# Ruling out fractional charges with products of consecutive integers: H₇²⁺ on a cubic lattice with spacing 0.85 Å

H₇²⁺, on the sites (0,0,0), (0,1,0), (1,0,0), (1,1,0), (2,1,0), (3,1,0), (3,1,1) of a cubic lattice with spacing 0.85 Å. We keep all 5 electrons, in 7 atom-centred combinations of ROHF/6-31G orbitals of the quartet. They are 1 = s(H1), 2 = s(H2), 3 = s(H3), 4 = s(H4), 5 = s(H5), 6 = s(H6), 7 = s(H7). Only h_pp and the Coulomb integrals (pp|qq) are kept, with the mean field of the other repulsion integrals included in h.

H = Σ h_pq E_pq + ½ Σ (pq|rs) (E_pq E_rs − δ_qr E_ps), where E_pq = a†_p↑ a_q↑ + a†_p↓ a_q↓. It is defined by these rounded integrals, in units of 5 millihartree, with h_pq = h_qp and (pq|rs) = (qp|rs) = (rs|pq). Any others are zero.
h11 = −467, h22 = −471, h33 = −527, h44 = −561, h55 = −545, h66 = −456, h77 = −433
(11|11) = 181, (11|22) = 96, (11|33) = 95, (11|44) = 76, (11|55) = 52, (11|66) = 37, (11|77) = 36, (22|22) = 175, (22|33) = 71, (22|44) = 102, (22|55) = 58, (22|66) = 39, (22|77) = 37, (33|33) = 166, (33|44) = 97, (33|55) = 80, (33|66) = 53, (33|77) = 49, (44|44) = 197, (44|55) = 107, (44|66) = 58, (44|77) = 53, (55|55) = 191, (55|66) = 103, (55|77) = 79, (66|66) = 185, (66|77) = 95, (77|77) = 167

Proved bounds with decimals are rounded down, and the gaps between bounds come from the printed numbers. Means, estimates and other approximate numbers below are rounded one at a time, so a list of them can miss its exact total in the last digit, and one that shows as zero may just be small. The bounds and gains that are used to compare choices come from unrounded coefficients, so a proof with rounded ones can differ from them. Choices that are combined are tuned again together, so their gains do not simply add.

With no hopping, H depends only on the occupations n_p, which are 0, 1 or 2 and add up to 5:
H = Σ h_pp n_p + ½ Σ (pp|pp) n_p (n_p − 1) + Σ_{p<q} (pp|qq) n_p n_q.
Its lowest value E belongs to the best way of assigning whole electrons to the atoms' orbitals. Finding that is hard in general, and a lower bound that is to stay tight as a real molecule's bonds are pulled apart has to solve a problem of this type. The aim is to prove which assignment is best without listing them all.

## Letting the occupations be any real numbers

Eliminate n7 with the total, and complete the square in each of the others. The weights are all positive, and the constant that is left gives E ≥ −1852.78. All the squares vanish when every orbital has the same potential, as in electronegativity equalization, which happens at
n ≈ (0.62, 0.62, 0.91, 0.79, 0.77, 0.60, 0.69).

## A good assignment

Rounding these so as to keep their total gives the occupations 1011101, with the energy −1809. Now try moving one electron at a time.
From 1011101, the best moves change the energy by 5 for 1 → 2, 19 for 4 → 2, 14 for 5 → 6 and 11 for 7 → 6. None of them lowers it, so E ≤ −1809.

## Using that they are integers

Any sum q of occupations, with signs, is an integer, so (q − k)(q − k − 1) ≥ 0 for every integer k. Products of any two of the n_p and 2 − n_p are nonnegative too. We may subtract positive multiples of these from H, so long as its quadratic part stays positive, and complete the squares again. A product can help only if it is negative where the bound is now reached. And if the proof is to be exact, the product must be zero for the best assignment.

So in each round we use the unrounded occupations to evaluate (q − k)(q − k − 1) for every short sum q, with the k that makes it lowest, and every product of two of the n_p and 2 − n_p. Each table below has up to ten of the negative ones, picked to favour those that are short, strongly negative, and zero for our assignment. Rounding their tuned multiples can make the quadratic part negative, so we try five choices of safety margin and number of decimals, and keep the first whose bound rounds up to the highest integer.

## Round 1

With sums of up to four occupations, there are 560 products to choose from.

| product | its value there | gain, if it alone is added (computed) |
| --- | --- | --- |
| n1 (n1 − 1) | −0.23 | 7.8 |
| n2 (n2 − 1) | −0.24 | 7.7 |
| n4 (n4 − 1) | −0.17 | 2.2 |
| n5 (n5 − 1) | −0.18 | 2.6 |
| n6 (n6 − 1) | −0.24 | 9.1 |
| n7 (n7 − 1) | −0.21 | 5.8 |
| (n1 + n3 − 1)(n1 + n3 − 2) | −0.25 | 9.5 |
| (n2 + n3 − 1)(n2 + n3 − 2) | −0.25 | 5.6 |
| (n3 + n6 − 1)(n3 + n6 − 2) | −0.25 | 6.5 |
| (n4 + n7 − 1)(n4 + n7 − 2) | −0.25 | 6.4 |

Each of these is zero for 1011101.

Tuning all the multiples together, and leaving out those that add little, subtract
24.5 n1 (n1 − 1) + 28.1 n2 (n2 − 1) + 18.9 n4 (n4 − 1) + 22.4 n5 (n5 − 1) + 45.6 n6 (n6 − 1) + 16 n7 (n7 − 1) + 25.7(n1 + n3 − 1)(n1 + n3 − 2) + 9.6(n4 + n7 − 1)(n4 + n7 − 2)
Completing the squares exactly then gives E ≥ −1810.85.

## Round 2

With the best multiples the quadratic part becomes flat in some directions, so the bound is now reached on a whole line or plane, and what matters is a product's mean over a distribution there. The distribution that the products so far can't rule out has means and variances of about
(0.75, 0.44, 0.75, 0.98, 0.94, 0.20, 0.94) and (0.19, 0.25, 0.00, 0.02, 0.05, 0.16, 0.05).

| product | its mean there | gain, if it alone is added (computed) |
| --- | --- | --- |
| n3 (n3 − 1) | −0.18 | 1.4 |
| (n1 + n2 − 1)(n1 + n2 − 2) | −0.15 | 1.4 |
| (n2 + n4 − 1)(n2 + n4 − 2) | −0.12 | 0.6 |
| (n3 + n4 − 1)(n3 + n4 − 2) | −0.16 | 1.0 |
| (n3 + n5 − 1)(n3 + n5 − 2) | −0.18 | 1.0 |
| (n3 + n7 − 1)(n3 + n7 − 2) | −0.17 | 1.2 |
| (n3 − n4 + 1)(n3 − n4) | −0.17 | 0.4 |
| (n1 + n2 − n3)(n1 + n2 − n3 − 1) | −0.23 | 1.6 |
| (n3 + n4 + n5 − 2)(n3 + n4 + n5 − 3) | −0.19 | 1.7 |
| (n3 − n6 − n7 + 1)(n3 − n6 − n7) | −0.21 | 1.0 |

Each of these is zero for 1011101.

Tuning all the multiples together, and leaving out those that add little, subtract in all
27.7 n1 (n1 − 1) + 23.8 n2 (n2 − 1) + 9.8 n4 (n4 − 1) + 18.4 n5 (n5 − 1) + 33.5 n6 (n6 − 1) + 24.9 n7 (n7 − 1) + 25.4(n1 + n3 − 1)(n1 + n3 − 2) + 11.2(n4 + n7 − 1)(n4 + n7 − 2) + 20.1(n3 + n4 + n5 − 2)(n3 + n4 + n5 − 3)
Completing the squares exactly then gives E ≥ −1809.13.

## Result

Every assignment has an integer energy, so the bound can be rounded up. That proves that E = −1809 exactly for this Hamiltonian, and that no assignment is better than 1011101. Letting the occupations be any real numbers made the first bound too low by about 219 millihartree.

# The same method for H₇²⁺ on a cubic lattice with spacing 1.30 Å

H₇²⁺, on the sites (0,0,0), (0,1,0), (1,0,0), (1,1,0), (2,1,0), (3,1,0), (3,1,1) of a cubic lattice with spacing 1.30 Å. We keep all 5 electrons, in 7 atom-centred combinations of ROHF/6-31G orbitals of the quartet. They are 1 = s(H1), 2 = s(H2), 3 = s(H3), 4 = s(H4), 5 = s(H5), 6 = s(H6), 7 = s(H7). Only h_pp and the Coulomb integrals (pp|qq) are kept, with the mean field of the other repulsion integrals included in h.

H = Σ h_pq E_pq + ½ Σ (pq|rs) (E_pq E_rs − δ_qr E_ps), where E_pq = a†_p↑ a_q↑ + a†_p↓ a_q↓. It is defined by these rounded integrals, in units of 5 millihartree, with h_pq = h_qp and (pq|rs) = (qp|rs) = (rs|pq). Any others are zero.
h11 = −379, h22 = −385, h33 = −418, h44 = −446, h55 = −431, h66 = −368, h77 = −341
(11|11) = 154, (11|22) = 72, (11|33) = 72, (11|44) = 53, (11|55) = 36, (11|66) = 25, (11|77) = 24, (22|22) = 150, (22|33) = 52, (22|44) = 74, (22|55) = 40, (22|66) = 26, (22|77) = 25, (33|33) = 148, (33|44) = 72, (33|55) = 56, (33|66) = 36, (33|77) = 33, (44|44) = 159, (44|55) = 77, (44|66) = 40, (44|77) = 36, (55|55) = 153, (55|66) = 74, (55|77) = 55, (66|66) = 156, (66|77) = 72, (77|77) = 148

With no hopping, H depends only on the occupations n_p, which are 0, 1 or 2 and add up to 5:
H = Σ h_pp n_p + ½ Σ (pp|pp) n_p (n_p − 1) + Σ_{p<q} (pp|qq) n_p n_q.
Its lowest value E belongs to the best way of assigning whole electrons to the atoms' orbitals.

## Letting the occupations be any real numbers

Eliminate n7 with the total, and complete the square in each of the others. The weights are all positive, and the constant that is left gives E ≥ −1552.78. All the squares vanish when every orbital has the same potential, as in electronegativity equalization, which happens at
n ≈ (0.66, 0.68, 0.79, 0.80, 0.80, 0.66, 0.61).

## A good assignment

Rounding these so as to keep their total gives the occupations 1111100, with the energy −1455. Now try moving one electron at a time.
From 1111100, the best moves change the energy by −46 for 1 → 6, −46 for 1 → 7, −46 for 2 → 6 and −46 for 2 → 7. Take 1 → 6.
From 0111110, the best moves change the energy by 0 for 2 → 1, 9 for 3 → 1, 9 for 4 → 1 and 0 for 6 → 7. None of them lowers it, so E ≤ −1501.

## Round 1

With sums of up to four occupations, there are 560 products to choose from.

| product | its value there | gain, if it alone is added (computed) |
| --- | --- | --- |
| n1 (n1 − 1) | −0.22 | 6.0 |
| n2 (n2 − 1) | −0.22 | 5.4 |
| n3 (n3 − 1) | −0.17 | 2.2 |
| n4 (n4 − 1) | −0.16 | 1.8 |
| n5 (n5 − 1) | −0.16 | 1.8 |
| n6 (n6 − 1) | −0.23 | 6.4 |
| n7 (n7 − 1) | −0.24 | 9.1 |
| (n1 + n4 − 1)(n1 + n4 − 2) | −0.25 | 5.5 |
| (n2 + n4 − 1)(n2 + n4 − 2) | −0.25 | 8.8 |
| (n2 + n5 − 1)(n2 + n5 − 2) | −0.25 | 5.7 |

Each of these is zero for 0111110.

Tuning all the multiples together, and leaving out those that add little, subtract
33 n1 (n1 − 1) + 29.6 n2 (n2 − 1) + 27.1 n3 (n3 − 1) + 27 n4 (n4 − 1) + 24.5 n5 (n5 − 1) + 30.6 n6 (n6 − 1) + 45 n7 (n7 − 1) + 12(n2 + n4 − 1)(n2 + n4 − 2)
Completing the squares exactly then gives E ≥ −1506.16.

## Round 2

With the best multiples the quadratic part becomes flat in some directions, so the bound is now reached on a whole line or plane, and what matters is a product's mean over a distribution there. The distribution that the products so far can't rule out has means and variances of about
(0.60, 0.64, 0.90, 0.79, 0.89, 0.55, 0.62) and (0.24, 0.23, 0.09, 0.16, 0.09, 0.25, 0.24).

| product | its mean there | gain, if it alone is added (computed) |
| --- | --- | --- |
| (n1 + n2 − 1)(n1 + n2 − 2) | −0.18 | 1.2 |
| (n1 + n3 − 1)(n1 + n3 − 2) | −0.19 | 1.8 |
| (n2 − n3 + 1)(n2 − n3) | −0.14 | 0.4 |
| (n3 + n4 − 1)(n3 + n4 − 2) | −0.13 | 0.3 |
| (n4 + n5 − 1)(n4 + n5 − 2) | −0.17 | 0.8 |
| (n5 + n6 − 1)(n5 + n6 − 2) | −0.20 | 1.1 |
| (n5 − n7)(n5 − n7 − 1) | −0.15 | 0.3 |
| (n6 + n7 − 1)(n6 + n7 − 2) | −0.14 | 0.6 |
| (n1 + n6 − n4)(n1 + n6 − n4 − 1) | −0.20 | 0.2 |
| (n3 + n4 + n5 − 2)(n3 + n4 + n5 − 3) | −0.24 | 2.9 |

Each of these is zero for 0111110.

Tuning all the multiples together, and leaving out those that add little, subtract in all
30 n1 (n1 − 1) + 27 n2 (n2 − 1) + 17 n3 (n3 − 1) + n4 (n4 − 1) + 32 n6 (n6 − 1) + 38 n7 (n7 − 1) + 11(n2 + n4 − 1)(n2 + n4 − 2) + 20(n1 + n2 − 1)(n1 + n2 − 2) + 11(n1 + n3 − 1)(n1 + n3 − 2) + 19(n4 + n5 − 1)(n4 + n5 − 2) + 9(n5 + n6 − 1)(n5 + n6 − 2) + 18(n6 + n7 − 1)(n6 + n7 − 2)
Completing the squares exactly then gives E ≥ −1501.64.

## Result

Every assignment has an integer energy, so the bound can be rounded up. That proves that E = −1501 exactly for this Hamiltonian, and that no assignment is better than 0111110. Letting the occupations be any real numbers made the first bound too low by about 259 millihartree.

# The same method for H₇²⁺ on a cubic lattice with spacing 2.40 Å

H₇²⁺, on the sites (0,0,0), (0,1,0), (1,0,0), (1,1,0), (2,1,0), (3,1,0), (3,1,1) of a cubic lattice with spacing 2.40 Å. We keep all 5 electrons, in 7 atom-centred combinations of ROHF/6-31G orbitals of the quartet. They are 1 = s(H1), 2 = s(H2), 3 = s(H3), 4 = s(H4), 5 = s(H5), 6 = s(H6), 7 = s(H7). Only h_pp and the Coulomb integrals (pp|qq) are kept, with the mean field of the other repulsion integrals included in h.

H = Σ h_pq E_pq + ½ Σ (pq|rs) (E_pq E_rs − δ_qr E_ps), where E_pq = a†_p↑ a_q↑ + a†_p↓ a_q↓. It is defined by these rounded integrals, in units of 5 millihartree, with h_pq = h_qp and (pq|rs) = (qp|rs) = (rs|pq). Any others are zero.
h11 = −266, h22 = −270, h33 = −287, h44 = −306, h55 = −294, h66 = −259, h77 = −240
(11|11) = 133, (11|22) = 44, (11|33) = 44, (11|44) = 31, (11|55) = 20, (11|66) = 14, (11|77) = 13, (22|22) = 129, (22|33) = 31, (22|44) = 44, (22|55) = 22, (22|66) = 15, (22|77) = 14, (33|33) = 128, (33|44) = 44, (33|55) = 31, (33|66) = 20, (33|77) = 18, (44|44) = 130, (44|55) = 45, (44|66) = 22, (44|77) = 20, (55|55) = 127, (55|66) = 44, (55|77) = 31, (66|66) = 134, (66|77) = 44, (77|77) = 128

With no hopping, H depends only on the occupations n_p, which are 0, 1 or 2 and add up to 5:
H = Σ h_pp n_p + ½ Σ (pp|pp) n_p (n_p − 1) + Σ_{p<q} (pp|qq) n_p n_q.
Its lowest value E belongs to the best way of assigning whole electrons to the atoms' orbitals.

## Letting the occupations be any real numbers

Eliminate n7 with the total, and complete the square in each of the others. The weights are all positive, and the constant that is left gives E ≥ −1155.06. All the squares vanish when every orbital has the same potential, as in electronegativity equalization, which happens at
n ≈ (0.68, 0.69, 0.74, 0.79, 0.79, 0.67, 0.64).

## A good assignment

Rounding these so as to keep their total gives the occupations 1111100, with the energy −1067. Now try moving one electron at a time.
From 1111100, the best moves change the energy by −31 for 1 → 6, −30 for 1 → 7, −30 for 2 → 6 and −29 for 2 → 7. Take 1 → 6.
From 0111110, the best moves change the energy by 1 for 2 → 1, 4 for 3 → 1, 7 for 4 → 1 and 1 for 6 → 7. None of them lowers it, so E ≤ −1098.

## Round 1

With sums of up to four occupations, there are 560 products to choose from.

| product | its value there | gain, if it alone is added (computed) |
| --- | --- | --- |
| n1 (n1 − 1) | −0.22 | 5.8 |
| n2 (n2 − 1) | −0.21 | 5.2 |
| n3 (n3 − 1) | −0.19 | 3.7 |
| n4 (n4 − 1) | −0.16 | 2.1 |
| n5 (n5 − 1) | −0.17 | 2.4 |
| n6 (n6 − 1) | −0.22 | 6.1 |
| n7 (n7 − 1) | −0.23 | 8.1 |
| (n2 + n4 − 1)(n2 + n4 − 2) | −0.25 | 8.7 |
| (n2 + n5 − 1)(n2 + n5 − 2) | −0.25 | 6.5 |
| (n3 + n5 − 1)(n3 + n5 − 2) | −0.25 | 6.9 |

Each of these is zero for 0111110.

Tuning all the multiples together, and leaving out those that add little, subtract
39.4 n1 (n1 − 1) + 35.9 n2 (n2 − 1) + 36.1 n3 (n3 − 1) + 31.8 n4 (n4 − 1) + 31.7 n5 (n5 − 1) + 36.5 n6 (n6 − 1) + 47.2 n7 (n7 − 1) + 8.2(n2 + n4 − 1)(n2 + n4 − 2)
Completing the squares exactly then gives E ≥ −1100.85.

## Round 2

With the best multiples the quadratic part becomes flat in some directions, so the bound is now reached on a whole line or plane, and what matters is a product's mean over a distribution there. The distribution that the products so far can't rule out has means and variances of about
(0.58, 0.71, 0.87, 0.78, 0.92, 0.64, 0.51) and (0.24, 0.21, 0.12, 0.17, 0.08, 0.23, 0.25).

| product | its mean there | gain, if it alone is added (computed) |
| --- | --- | --- |
| (n1 + n2 − 1)(n1 + n2 − 2) | −0.20 | 1.1 |
| (n1 + n3 − 1)(n1 + n3 − 2) | −0.19 | 1.1 |
| (n3 + n4 − 1)(n3 + n4 − 2) | −0.16 | 0.3 |
| (n4 + n5 − 1)(n4 + n5 − 2) | −0.17 | 0.6 |
| (n5 + n6 − 1)(n5 + n6 − 2) | −0.20 | 0.7 |
| (n5 − n7)(n5 − n7 − 1) | −0.17 | 0.3 |
| (n6 + n7 − 1)(n6 + n7 − 2) | −0.12 | 0.3 |
| (n1 + n3 − n5)(n1 + n3 − n5 − 1) | −0.20 | 0.4 |
| (n1 + n6 − n4)(n1 + n6 − n4 − 1) | −0.20 | 0.1 |
| (n3 + n4 + n5 − 2)(n3 + n4 + n5 − 3) | −0.23 | 1.6 |

Each of these is zero for 0111110.

Tuning all the multiples together, and leaving out those that add little, subtract in all
39.1 n1 (n1 − 1) + 33.6 n2 (n2 − 1) + 31 n3 (n3 − 1) + 14.5 n4 (n4 − 1) + 13.7 n5 (n5 − 1) + 36.7 n6 (n6 − 1) + 41.2 n7 (n7 − 1) + 9.7(n2 + n4 − 1)(n2 + n4 − 2) + 12.3(n1 + n2 − 1)(n1 + n2 − 2) + 3.4(n1 + n3 − 1)(n1 + n3 − 2) + 14.3(n4 + n5 − 1)(n4 + n5 − 2) + 8.1(n5 + n6 − 1)(n5 + n6 − 2) + 11.3(n6 + n7 − 1)(n6 + n7 − 2)
Completing the squares exactly then gives E ≥ −1098.10.

## Result

Every assignment has an integer energy, so the bound can be rounded up. That proves that E = −1098 exactly for this Hamiltonian, and that no assignment is better than 0111110. Letting the occupations be any real numbers made the first bound too low by about 285 millihartree.

# The same method for 10 electrons in 8 orbitals of thioformamide with its N–C bond stretched to 1.55 Å

Thioformamide (CH₃NS, SMILES NC=S), with its N–C bond stretched from 1.34 to 1.55 Å. It lies in the xy plane. Bond lengths in Å: C–S 1.63; N–H5 1.01. We keep 10 electrons in 8 atom-centred combinations of RHF/6-31G* orbitals, and freeze the other 22. They are 1 = sp(N→H5), 2 = s(H5), 3 = sp(N→C), 4 = sp(C→N), 5 = pz(N), 6 = pz(C), 7 = pz(S), 8 = p(S). Only h_pp and the Coulomb integrals (pp|qq) are kept, with the mean field of the other repulsion integrals included in h.

H = Σ h_pq E_pq + ½ Σ (pq|rs) (E_pq E_rs − δ_qr E_ps), where E_pq = a†_p↑ a_q↑ + a†_p↓ a_q↓. It is defined by these rounded integrals, in units of 5 millihartree, with h_pq = h_qp and (pq|rs) = (qp|rs) = (rs|pq). Any others are zero.
h11 = −908, h22 = −592, h33 = −917, h44 = −742, h55 = −819, h66 = −660, h77 = −545, h88 = −545
(11|11) = 192, (11|22) = 107, (11|33) = 144, (11|44) = 73, (11|55) = 136, (11|66) = 58, (11|77) = 34, (11|88) = 35, (22|22) = 160, (22|33) = 78, (22|44) = 50, (22|55) = 80, (22|66) = 43, (22|77) = 27, (22|88) = 27, (33|33) = 181, (33|44) = 99, (33|55) = 133, (33|66) = 73, (33|77) = 40, (33|88) = 41, (44|44) = 155, (44|55) = 75, (44|66) = 120, (44|77) = 54, (44|88) = 54, (55|55) = 133, (55|66) = 60, (55|77) = 36, (55|88) = 37, (66|66) = 124, (66|77) = 57, (66|88) = 55, (77|77) = 96, (77|88) = 84, (88|88) = 93

With no hopping, H depends only on the occupations n_p, which are 0, 1 or 2 and add up to 10:
H = Σ h_pp n_p + ½ Σ (pp|pp) n_p (n_p − 1) + Σ_{p<q} (pp|qq) n_p n_q.
Its lowest value E belongs to the best way of assigning whole electrons to the atoms' orbitals.

## Letting the occupations be any real numbers

Eliminate n8 with the total, and complete the square in each of the others. The weights are all positive, and the constant that is left gives E ≥ −4056.01. All the squares vanish when every orbital has the same potential, as in electronegativity equalization, which happens at
n ≈ (1.69, 0.57, 1.37, 0.69, 1.27, 1.06, 1.61, 1.74).

## A good assignment

Rounding these so as to keep their total gives the occupations 20111122, with the energy −4011. Now try moving one electron at a time.
From 20111122, the best moves change the energy by −20 for 7 → 2, −10 for 7 → 5, −19 for 8 → 2 and −10 for 8 → 5. Take 7 → 2.
From 21111112, the best moves change the energy by 7 for 1 → 3, 2 for 1 → 5, 10 for 2 → 5 and 1 for 8 → 7. None of them lowers it, so E ≤ −4031.

## Round 1

With sums of up to four occupations, there are 968 products to choose from.

| product | its value there | gain, if it alone is added (computed) |
| --- | --- | --- |
| (n1 − 1)(n1 − 2) | −0.22 | 2.2 |
| (n3 − 1)(n3 − 2) | −0.23 | 2.8 |
| (n5 − 1)(n5 − 2) | −0.20 | 0.9 |
| (n7 − 1)(n7 − 2) | −0.24 | 1.5 |
| (n8 − 1)(n8 − 2) | −0.19 | 0.7 |
| n2 (n2 − 1) | −0.25 | 9.8 |
| n4 (n4 − 1) | −0.21 | 1.5 |
| (n1 + n8 − 3)(n1 + n8 − 4) | −0.24 | 1.2 |
| (n3 + n6 − 2)(n3 + n6 − 3) | −0.25 | 1.3 |
| (n4 + n8 − 2)(n4 + n8 − 3) | −0.25 | 1.2 |

Each of these is zero for 21111112.

Tuning all the multiples together, and leaving out those that add little, subtract
9(n1 − 1)(n1 − 2) + 11(n3 − 1)(n3 − 2) + 4(n5 − 1)(n5 − 2) + 6(n7 − 1)(n7 − 2) + 4(n8 − 1)(n8 − 2) + 45 n2 (n2 − 1) + 7 n4 (n4 − 1)
Completing the squares exactly then gives E ≥ −4037.61.

## Round 2

With the best multiples the quadratic part becomes flat in some directions, so the bound is now reached on a whole line or plane, and what matters is a product's mean over a distribution there. The distribution that the products so far can't rule out has means and variances of about
(1.82, 0.72, 1.23, 0.94, 1.08, 0.85, 1.54, 1.81) and (0.15, 0.20, 0.18, 0.05, 0.08, 0.02, 0.25, 0.16).

| product | its mean there | gain, if it alone is added (computed) |
| --- | --- | --- |
| n6 (n6 − 1) | −0.11 | 0.2 |
| (n1 + n2 − 2)(n1 + n2 − 3) | −0.24 | 2.7 |
| (n1 + n8 − 3)(n1 + n8 − 4) | −0.23 | 0.1 |
| (n2 + n4 − 1)(n2 + n4 − 2) | −0.18 | 0.5 |
| (n2 + n7 − 2)(n2 + n7 − 3) | −0.19 | 0.1 |
| (n2 − n3 + 1)(n2 − n3) | −0.25 | 1.2 |
| (n3 + n5 − 2)(n3 + n5 − 3) | −0.19 | 1.3 |
| (n3 − n8 + 1)(n3 − n8) | −0.24 | 0.1 |
| (n5 − n7 + 1)(n5 − n7) | −0.20 | 0.2 |
| (n7 + n8 − 3)(n7 + n8 − 4) | −0.22 | 4.1 |

Each of these is zero for 21111112.

Tuning all the multiples together, and leaving out those that add little, subtract in all
9(n1 − 1)(n1 − 2) + 13(n3 − 1)(n3 − 2) + 2(n5 − 1)(n5 − 2) + 4(n7 − 1)(n7 − 2) + 5(n8 − 1)(n8 − 2) + 41 n2 (n2 − 1) + 7 n4 (n4 − 1) + 13(n1 + n2 − 2)(n1 + n2 − 3) + 23(n7 + n8 − 3)(n7 + n8 − 4)
Completing the squares exactly then gives E ≥ −4031.18.

## Result

Every assignment has an integer energy, so the bound can be rounded up. That proves that E = −4031 exactly for this Hamiltonian, and that no assignment is better than 21111112. Letting the occupations be any real numbers made the first bound too low by about 125 millihartree.